A moment bootstrap for the Hubbard model on the square lattice at n = 1

Spin-½ electrons move on an infinite two-dimensional lattice. The bond vectors, in the lattice basis, are (1,0), (0,1). Each site has four bonds.

  H = −Σ_bonds t T_ij + Σ_sites (U/2) q_i²,

with T_ij = Σ_σ (c†_iσ c_jσ + h.c.) and q_i = n_i − 1. Here t = 1 and U = 10. There is n = 1 electron per site, and e is the ground-state energy per site. Which families of operators raise the lower bound on e most?

Bounds on e are rounded outwards (lower ones down, upper ones up). Gaps and percentages come from the rounded bounds.

For any operators O_a, the matrix ⟨O_a† O_b⟩ is positive semidefinite. The expectation values (moments) of a ground state averaged over the symmetries of H, particle–hole included, obey this. So the least energy of all symmetric moments that do, and that have the given density, is a lower bound, which a sum of squares certifies. Sites are named by position, so 10 is the site at (1,0). The equation of motion
  [c↑(11), H] = −[c↑(01) + c↑(10) + c↑(12) + c↑(21)] + 10(n↓(11) − ½) c↑(11)
suggests which O to try.

Positive density matrices on single bonds, kept throughout, give e ≥ −2.2170. At that optimum the amplitudes g = ⟨c†_i↑ c_j↑⟩ around a site have Σg² = 4 × 0.424² ≈ 0.719, above Pauli's limit ⟨n↑⟩(1 − ⟨n↑⟩) = 0.500 × 0.500 ≈ 0.250. Operators are taken from windows: those of radius 0 to 2, counted in bonds, around the sites 00 01 02 10 11 hold 5, 14 and 27 sites. Taking as O every c_i and c†_i in the largest window gives −1.4680. That optimum has Σg² = 4 × 0.2134² ≈ 0.182. The site is empty, spin up, spin down or doubly occupied with probabilities 0.024, 0.476, 0.476 and 0.024, for which Cauchy–Schwarz allows 0.476(√0.024 + √0.024)² ≈ 0.046, so no state has these moments. Adding b_iσ = (2n_i,−σ − 1)c_iσ gives −0.6360. With windows of radius 0, 1 and 2 this bound is −0.8753, −0.6438 and −0.6360.

Upper bounds come from trial states. Uncorrelated sites, filled at random so as to minimize just the on-site terms, have energy 0. A Hartree–Fock state in a doubled cell (local spins up to 0.46, hardly any net spin) gives e ≤ −0.3816. Separate strips holding 7/8 of the bonds, in matrix-product states of bond dimension 120, give e ≤ −0.3868. A gap is the distance from a lower bound to −0.3868, relative to the energy 0.3868 gained over the uncorrelated sites.

Each round now tries every remaining family and keeps the best. One-site operators fill the window of radius 2, and the others that of radius 1, which has 19 bonds. Here a pair i, j is a bond; l is two bonds from i; S is the spin. Adjoints and all spin components are included. The 4-site ρ is the density matrix of the sites 00 01 10 11. A ground state also has ⟨[H, O]⟩ = 0, which is tried for number-conserving O of low degree whose equation needs no new moments. Trials above a size limit were skipped. Each entry is the rise of the rounded lower bound, in percent of the distance 0.2492 from −0.6360 to the upper bound, and 0 stands for anything under 0.05.
family | new moments at first | round 1 | round 2 | round 3 | round 4 | round 5 | round 6
{n_i, n_i², S_i, c†_i c_j} | 139 | 0 | 0 | 0 | 0 | 0 | 0
{c_i c_i, c_i c_j} | 53 | 0 | 0 | 0 | 0 | 0 | 0
q_i c_j | 67 | 9.8 | 0.3 | 0.2 | 0.2 | kept | kept
S_i c_j | 92 | 48.8 | kept | kept | kept | kept | kept
c†_i c_j c_j | 67 | 1.4 | 0.1 | 0.1 | 0.1 | 0.1 | kept
S_i S_j | 51 | 0 | 0 | 0 | 0 | 0 | 0
S_i b_j | 92 | 26.5 | 9.1 | kept | kept | kept | kept
c†_i c_l | 157 | 0 | 0 | 0 | 0 | 0 | 0
c_i c_l | 86 | 0 | 0 | 0 | 0 | 0 | 0
q_i c_l | 145 | 0.9 | 0.2 | 0.3 | 0.2 | not tried | not tried
S_i c_l | 221 | 16.9 | 8.3 | 8.3 | kept | kept | kept
S_i S_l | 113 | 0 | 0 | 0 | 0 | 0 | 0
4-site ρ | 96 | 0 | 1.6 | 2.2 | 0.1 | 0.1 | 0.2
⟨[H, O]⟩ = 0 | 0 | no equations | no equations | no equations | no equations | no equations | 0.1
Once S_i c_j is in, the gain from 4-site ρ grows from 0% to 1.6%. Most of what q_i c_j offered in round 1 is also supplied by S_i c_j.

In the ladder each row adds to those above it. The last columns are some uncertified means at one optimum. Sums and limits use their unrounded values.
added | moments | largest matrix | seconds for this solve alone | lower bound | gap | q_i² | T_ij | S_i·S_j | Σg² | its Cauchy–Schwarz limit
bonds only | 7 | 4 | <0.1 | −2.2170 | 473% | 0.235 | 1.696 | −0.574 | 0.719 | 0.180
c_i | 15 | 27 | <0.1 | −1.4680 | 280% | 0.048 | 0.854 | −0.714 | 0.182 | 0.046
b_i | 32 | 54 | <0.1 | −0.6360 | 64% | 0.087 | 0.535 | −0.462 | 0.072 | 0.079
S_i c_j | 124 | 92 | 0.2 | −0.5144 | 33% | 0.090 | 0.481 | −0.310 | 0.058 | 0.082
S_i b_j | 287 | 130 | 0.5 | −0.4917 | 27% | 0.089 | 0.468 | −0.326 | 0.055 | 0.081
S_i c_l | 739 | 186 | 3 | −0.4709 | 22% | 0.086 | 0.450 | −0.308 | 0.051 | 0.078
q_i c_j | 941 | 224 | 4 | −0.4703 | 22% | 0.086 | 0.449 | −0.307 | 0.050 | 0.078
c†_i c_j c_j | 1180 | 262 | 6 | −0.4700 | 22% | 0.085 | 0.449 | −0.307 | 0.050 | 0.078
4-site ρ | 1247 | 262 | 5 | −0.4696 | 21% | 0.085 | 0.448 | −0.307 | 0.050 | 0.078
A spin with four neighbours has Σ_j S_i·S_j ≥ −1.5. In the row 'b_i', a site holds a spin with probability 0.914, which allows −1.371, yet the sum is −1.850. The later rows respect this to 0.01.

From the bound −0.4696 after round 6, leaving out b_i costs 0.1826; c_i costs 0.1571; S_i b_j costs 0.0209; S_i c_j costs 0.0191; S_i c_l costs 0.0158; q_i c_j costs 0.0006; c†_i c_j c_j costs 0.0004; 4-site ρ costs 0.0004.

The gap 0.0828 of the best bound splits among the terms of H by the difference of their uncertified means:
term | coefficient per site | mean in the bound | in the best trial state | part of the gap
q_i² | 5 | 0.0853 | 0.0668 | −0.093
T_ij | −2 | 0.4481 | 0.3603 | 0.176

Result: −0.4696 ≤ e ≤ −0.3868, a gap of 21%. The best mean-field energy found, −0.3816, is too high by 0.0052 to 0.0880.